One electron on the bare nuclei of CHF₂NO (SMILES O=NC(F)F)

The 6 nuclei of CHF₂NO are fixed by this idealized Z-matrix, in bohr and degrees:
O1
N2 O1 2.35
C3 N2 2.8 O1 112
F4 C3 2.55 N2 110 O1 −120
F5 C3 2.55 N2 110 O1 120
H6 C3 2.05 N2 111 O1 0
One nonrelativistic electron in ℝ³ has H = −½Δ − Σ Zᵢ/rᵢ in atomic units. We enclose the deepest levels of this ion, CHF₂NO³⁹⁺.

Bounds are rounded outwards (lower ones down, upper ones up). Percentages come from the printed numbers.

Near a nucleus Z, the other 5 attract by Φ + U₁ + U₂ + …, where the multipole Uₗ has the angular mean square (Mₗrˡ)²/(2l+1), so M₁ is the field. Its 1s level should be near e = −Z²/2 − Φ. Distances are shown rounded, but all sums use them unrounded.
O1: Φ = 7/2.35 + 6/4.28 + 2×9/6.04 + 1/4.42 ≈ 7.590, so e ≈ −39.590. The fields, 1.3 from N2, 0.33 from C3, 0.25 from F4, 0.25 from F5 and 1 more, combine to M₁ = 2.01; M₂ = 0.624 and M₃ = 0.232.
N2: Φ = 8/2.35 + 6/2.8 + 2×9/4.38 + 1/4.02 ≈ 9.901, so e ≈ −34.401. The fields, 1.4 from O1, 0.77 from C3, 0.47 from F4, 0.47 from F5 and 1 more, combine to M₁ = 1.54; M₂ = 0.660 and M₃ = 0.336.
C3: Φ = 8/4.28 + 7/2.8 + 2×9/2.55 + 1/2.05 ≈ 11.917, so e ≈ −29.917. The fields, 1.4 from F4, 1.4 from F5, 0.89 from N2, 0.44 from O1 and 1 more, combine to M₁ = 0.888; M₂ = 0.436 and M₃ = 0.467.
F4 and F5: Φ = 8/6.04 + 7/4.38 + 6/2.55 + 9/4.15 + 1/3.74 ≈ 7.710, so e ≈ −48.210. The fields at F4, 0.92 from C3, 0.52 from F5, 0.36 from N2, 0.22 from O1 and 1 more, combine to M₁ = 1.89; M₂ = 0.497 and M₃ = 0.151.

Cutting space into disjoint balls and their exterior, with Neumann conditions, lowers every level. For a nucleus alone in a ball of radius d, the slopes of hydrogen's regular s and p solutions at Zd give floors, in units of Z²: F (d = 1.1) has its first two levels above −0.501×81 and −0.142×81; O (d = 1) has its first two levels above −0.501×64 and −0.159×64; N (d = 0.8) has its first two levels above −0.503×49 and −0.181×49; C (d = 0.8) has its first two levels above −0.509×36 and −0.193×36; H (d = 0.5) has no level under −3.056. In C3's ball the others attract by at most Σ Z/(distance − 0.8) ≈ 8/3.48 + 7/2 + 2×9/1.75 + 1/1.25, which rounds up to 16.9. The exterior's potential is harmonic, so it is lowest on some ball's surface. For each ball, here are that attraction, the floors under its first two levels, and the floor under the potential on its surface.
ball | others | first | second | surface
O1 | 10.9 | −43.0 | −21.1 | −18.9
N2 | 13.5 | −38.2 | −22.4 | −22.3
C3 | 16.9 | −35.3 | −23.9 | −24.4
F4, F5 | 11.3 | −51.9 | −22.9 | −19.5
H6 | 13.5 | −16.6 | – | −15.5
So at most 5 levels lie under ρ = −24.4, set by C3's surface, and the ground energy is at least −51.9, against −800 for the united atom.

With that count, Temple's lower bound lies about σ²/(−24.4 − e) under the energy of a trial function with variance σ². A plain 1s has σ² ≈ M₁²/Z² + 9M₂²/2Z⁴ + 45M₃²/Z⁶. The factor 1 + Σ Uₗ(1/(lZ²) + r/((l+1)Z)), over l ≤ L, cancels those multipoles and gains about 9M₁²/4Z⁴ + 15M₂²/2Z⁶ + 525M₃²/8Z⁸.
O1: σ² ≈ 2.01²/64 + 0.624²/910 + 0.232²/5825 ≈ 0.064, and with every remainder bounded it is at most 0.064, costing 0.064/15.2 = 0.0042. Polarizing gains 0.0022 + 1.1×10⁻⁵ + 2.1×10⁻⁷, and leaves σ² ≤ 0.00064, 5.4×10⁻⁵, 4.0×10⁻⁵ for L = 1, 2, 3.
N2: σ² ≈ 1.54²/49 + 0.660²/534 + 0.336²/2614 ≈ 0.049, and with every remainder bounded it is at most 0.050, costing 0.050/10.0 = 0.0050. Polarizing gains 0.0022 + 2.8×10⁻⁵ + 1.3×10⁻⁶, and leaves σ² ≤ 0.00089, 0.00011, 4.4×10⁻⁵ for L = 1, 2, 3.
C3: σ² ≈ 0.888²/36 + 0.436²/288 + 0.467²/1037 ≈ 0.023, and with every remainder bounded it is at most 0.024, costing 0.024/5.52 = 0.0043. Polarizing gains 0.0014 + 3.1×10⁻⁵ + 8.5×10⁻⁶, and leaves σ² ≤ 0.00090, 0.00031, 4.8×10⁻⁵ for L = 1, 2, 3.
F4 and F5: σ² ≈ 1.89²/81 + 0.497²/1458 + 0.151²/11810 ≈ 0.044, and with every remainder bounded it is at most 0.045, costing 0.045/23.8 = 0.0019. Polarizing gains 0.0012 + 3.5×10⁻⁶ + 3.5×10⁻⁸, and leaves σ² ≤ 0.00024, 1.5×10⁻⁵, 1.2×10⁻⁵ for L = 1, 2, 3.

Lehmann's method treats the 5 functions together: if (H−λ)(H−ρ) is negative on the span of m of them, m levels lie between λ and ρ. Terms between sites are bounded by Cauchy–Schwarz. This and Ritz's upper bounds take 0.5 s of interval arithmetic. The table has each level's enclosure without polarization, its widths before rounding as L grows, and the best enclosure.
level | near | L=0 | widths at L=1, 2, 3 | best | width/Φ
1 | F4/F5 | [−48.2123, −48.2103] | 1×10⁻⁵, 5×10⁻⁷, 4×10⁻⁷ | [−48.2115861, −48.2115856] | 6×10⁻⁶%
2 | F4/F5 | [−48.2123, −48.2103] | 1×10⁻⁵, 5×10⁻⁷, 4×10⁻⁷ | [−48.2115861, −48.2115856] | 6×10⁻⁶%
3 | O1 | [−39.5939, −39.5897] | 4×10⁻⁵, 3×10⁻⁶, 2×10⁻⁶ | [−39.591936, −39.591933] | 4×10⁻⁵%
4 | N2 | [−34.4060, −34.4009] | 9×10⁻⁵, 1×10⁻⁵, 4×10⁻⁶ | [−34.403235, −34.403230] | 5×10⁻⁵%
5 | C3 | [−29.9214, −29.9171] | 0.0002, 6×10⁻⁵, 9×10⁻⁶ | [−29.918528, −29.918518] | 8×10⁻⁵%

F4 and F5, 4.15 apart, have an element of H − e of at most 2×10⁻⁹ between their functions. Levels 1 and 2 aren't resolved, and differ by at most 5.0×10⁻⁷. To more digits N2's e is in [−34.4009804, −34.4009803], so level 4 lies between 0.00224 and 0.00226 below it. The balls' −51.9 was 7.7% too low.